Is the CCSD density matrix that of any state? Cyclic CH₄B₂ with C–H at 1.3 Å, (4e, 4o)

The model geometry is planar C2v, with these bond lengths in Å: each B–C 1.58; B1–B2 1.51; C–H1, C–H2 1.09; B1–H3, B2–H4 1.19. Angles: H1–C–B1 154°, H3–B1–C 122°. From there C–H1 and C–H2 are set to 1.3 Å, the pieces moving rigidly. H is the Coulomb Hamiltonian of 4 electrons in the 4 natural orbitals of a ¹A₁ CASSCF/cc-pVDZ solution, with 8 inner orbitals (5 a₁, 1 b₁, 2 b₂) kept full. This finite model is defined by its integrals in double precision, and its lower bounds say nothing about the continuum.

Orbitals (C2v labels; main atomic weights):
1 (a₁): σ(C–H); H1/H2 1s 43%, C 2p 35%
2 (b₂): σ(C–H); C 2p 52%, H1/H2 1s 40%
3 (b₂): σ*(C–H); H1/H2 1s 59%, C 2p 37%
4 (a₁): σ*(C–H); H1/H2 1s 54%, C 2s 24%

The determinant Φ with occupations |2200⟩ lies at −89.4129 hartree. E is H's lowest singlet eigenvalue, in millihartree (mEh) from there, and −E will be called the correlation energy. Which positivity conditions do the CCSD moments break, and does that take the CCSD energy below E?

Energy bounds are rounded outwards (lower ones down, upper ones up), and the Hartree–Fock, MP2, CCSD and CCSD(T) energies towards E. The bounds' gaps, and the percentages that follow, come from the printed numbers.

⟨H⟩ is linear in the one- and two-electron density matrices (the moments), so its minimum under conditions that every state obeys is a lower bound, here certified in interval arithmetic. The minimizing moments are called the optimum. With annihilators a, occupations n = a†a and their total N, ⟨B†B⟩ ≥ 0 for any linear combination B of monomials aa (D), a†a† (Q) or a†a (G). For aaa (T1) or a†aa (T2), the three-electron terms cancel in ⟨B†B + BB†⟩ ≥ 0. The moments are spin-invariant, and obey the sum rules ⟨X(N − 4)⟩ = ⟨XS_z⟩ = 0 for X = 1 or a†a.

Full CI (12 ¹A₁ functions) gives a state Ψ with the leading weights |2200⟩ 0.9655, |1111⟩ 0.0145, |2020⟩ 0.0088, |0202⟩ 0.0071, |2002⟩ 0.0024, |0220⟩ 0.0014. Ψ proves E ≤ −45.875 and is numerically exact, so a lower bound's gap to that is its own slack. MP2, CCSD (iterated from the CISD amplitudes) and CCSD(T) are floating-point values for the same H, on the restricted Hartree–Fock solution that Φ relaxes to. Its HOMO–LUMO gap is 0.95 hartree. In mEh from Φ, it lies at −0.022, MP2 at −29.633, CCSD at −45.841 and CCSD(T) at −45.852.

The CCSD moments are symmetrized matrix elements between its left (Λ) and right states. They obey the sum rules and give its energy, but since the two states differ, squares need not be positive. Like the optima, they are uncertified. In this selection, n with no arrow counts both spins, and S is an orbital's spin.
rounded mean of | Ψ | CCSD | DQG+T1+T2 | DQG
n₁ | 1.968 | 1.968 | 1.968 | 1.966
n₂ | 1.963 | 1.963 | 1.963 | 1.962
n₃ | 0.035 | 0.035 | 0.035 | 0.038
n₄ | 0.034 | 0.034 | 0.034 | 0.034
a†₃↑a†₃↓a₂↓a₂↑ | −0.093 | −0.093 | −0.093 | −0.103
a†₄↑a†₄↓a₁↓a₁↑ | −0.084 | −0.084 | −0.085 | −0.094
a†₄↑a†₄↓a₂↓a₂↑ | −0.049 | −0.049 | −0.048 | −0.046
S₁·S₂ | −0.011 | −0.011 | −0.011 | −0.009

An eigenvalue is the least value of a condition's mean square over B with coefficients of norm 1. For the CCSD moments:
condition | eigenvalue | its operator B
D | −0.00004 | 0.70 a₄↓a₃↑ − 0.70 a₄↑a₃↓ + …
Q | −0.00004 | 0.70 a†₁↑a†₂↓ − 0.70 a†₁↓a†₂↑ + …
G | −0.00008 | 0.52 a†₁↑a₃↑ + 0.52 a†₁↓a₃↓ − 0.47 a†₂↑a₄↑ − 0.47 a†₂↓a₄↓ + …
T1 | above −10⁻⁵ | –
T2 | −0.00006 | 0.49 n₃↑a₂↑ + 0.47 n₃↓a₂↑ − 0.36 a†₄↑a₃↑a₁↑ − 0.30 a†₄↓a₃↓a₁↑ + 0.29 n₄↓a₂↑ + …

CCSD violates D, for example on orbitals 2 [σ(C–H)] and 3, 4 [σ*(C–H)]. Take B₁ = a₂↓a₂↑, B₂ = a₃↓a₃↑ and B₃ = a₄↓a₄↑.
rounded mean of | Ψ | CCSD
B₁†B₁ = n₂↑n₂↓ | 0.974012 | 0.973939
B₂†B₂ = n₃↑n₃↓ | 0.010459 | 0.010310
B₃†B₃ = n₄↑n₄↓ | 0.009819 | 0.009654
B₁†B₂ = a†₂↑a†₂↓a₃↓a₃↑ | −0.093398 | −0.093355
B₁†B₃ = a†₂↑a†₂↓a₄↓a₄↑ | −0.048779 | −0.048552
B₂†B₃ = a†₃↑a†₃↓a₄↓a₄↑ | 0.007724 | 0.007839
For B = B₁ + 14B₂ − 6B₃, the last column gives ⟨B†B⟩ = 0.973939 + 196×0.010310 + 36×0.009654 − 28×0.093355 + 12×0.048552 − 168×0.007839 = −0.006025, against 0.050032 in Ψ.

CCSD violates Q, for example on orbitals 1, 2 [σ(C–H)] and 4 [σ*(C–H)]. Take B₁ = a†₄↑a†₄↓, B₂ = a†₂↑a†₂↓ and B₃ = a†₁↑a†₁↓.
rounded mean of | Ψ | CCSD
B₁†B₁ = (1−n₄↑)(1−n₄↓) = 1 − n₄↑ − n₄↓ + n₄↑n₄↓ | 0.97565 | 0.97558
B₂†B₂ = (1−n₂↑)(1−n₂↓) = 1 − n₂↑ − n₂↓ + n₂↑n₂↓ | 0.01147 | 0.01129
B₃†B₃ = (1−n₁↑)(1−n₁↓) = 1 − n₁↑ − n₁↓ + n₁↑n₁↓ | 0.00881 | 0.00867
B₁†B₂ = a₄↓a₄↑a†₂↑a†₂↓ = a†₂↑a†₂↓a₄↓a₄↑ | −0.04878 | −0.04855
B₁†B₃ = a₄↓a₄↑a†₁↑a†₁↓ = a†₁↑a†₁↓a₄↓a₄↑ | −0.08449 | −0.08445
B₂†B₃ = a₂↓a₂↑a†₁↑a†₁↓ = a†₁↑a†₁↓a₂↓a₂↑ | 0.00762 | 0.00774
For B = B₁ − 6B₂ + 15B₃, the last column gives ⟨B†B⟩ = 0.97558 + 36×0.01129 + 225×0.00867 + 12×0.04855 − 30×0.08445 − 180×0.00774 = −0.01133, against 0.04988 in Ψ.

CCSD violates G, for example on orbitals 1, 2 [σ(C–H)] and 3, 4 [σ*(C–H)]. Take B₁ = a†₃↑a₁↓, B₂ = a†₄↑a₂↓ and B₃ = a†₁↑a₃↓.
rounded mean of | Ψ | CCSD
B₁†B₁ = n₁↓(1−n₃↑) = n₁↓ − n₁↓n₃↑ | 0.97212 | 0.97195
B₂†B₂ = n₂↓(1−n₄↑) = n₂↓ − n₂↓n₄↑ | 0.97111 | 0.97096
B₃†B₃ = (1−n₁↑)n₃↓ = n₃↓ − n₁↑n₃↓ | 0.00592 | 0.00569
B₁†B₂ = a†₁↓a₃↑a†₄↑a₂↓ = −a†₁↓a†₄↑a₃↑a₂↓ | −0.00560 | −0.00567
B₁†B₃ = a†₁↓a₃↑a†₁↑a₃↓ = −a†₁↑a†₁↓a₃↓a₃↑ | 0.03752 | 0.03751
B₂†B₃ = a†₂↓a₄↑a†₁↑a₃↓ = a†₁↑a†₂↓a₄↑a₃↓ | −0.06489 | −0.06475
For B = 3B₁ − 5B₂ − 73B₃, the last column gives ⟨B†B⟩ = 9×0.97195 + 25×0.97096 + 5329×0.00569 + 30×0.00567 − 438×0.03751 − 730×0.06475 = −0.18322, against 0.93905 in Ψ.

The lower bounds L are:
conditions | L | gap over −E | seconds
DQ | −93.106 | 103% | 0.01
DQG | −47.401 | 3.3% | 0.03
DQG+T1 | −45.969 | 0.20% | 0.03
DQG+T1+T2 | −45.891 | 0.035% | 0.06
Each comes with an identity ⟨H⟩ − L = a sum of squares, which holds for any moments that obey the sum rules. Split by condition, the certificates found give, in mEh:
certificate | moments | D | Q | G | T1 | T2 | rounding | ⟨H⟩ − L
DQ | Ψ | 24.333 | 22.896 | – | – | – | 0.002 | 47.231
DQ | CCSD | 24.342 | 22.923 | – | – | – | 0.000 | 47.265
DQG | Ψ | 0.129 | 0.073 | 1.323 | – | – | 0.001 | 1.526
DQG | CCSD | 0.129 | 0.056 | 1.376 | – | – | −0.001 | 1.560
DQG+T1 | Ψ | 0.024 | 0.013 | 0.049 | 0.008 | – | 0.000 | 0.094
DQG+T1 | CCSD | −0.001 | −0.028 | 0.136 | 0.021 | – | 0.000 | 0.128
DQG+T1+T2 | Ψ | 0.000 | 0.000 | 0.014 | 0.000 | 0.001 | 0.001 | 0.016
DQG+T1+T2 | CCSD | 0.001 | 0.000 | 0.030 | 0.000 | 0.019 | 0.000 | 0.050

CCSD is at least 0.034 mEh above E (about 0.074% of −E), although no state has its moments. CCSD(T) is at least 0.023 mEh above E (about 0.050% of −E). MP2 is at least 16.242 mEh above E (about 35% of −E).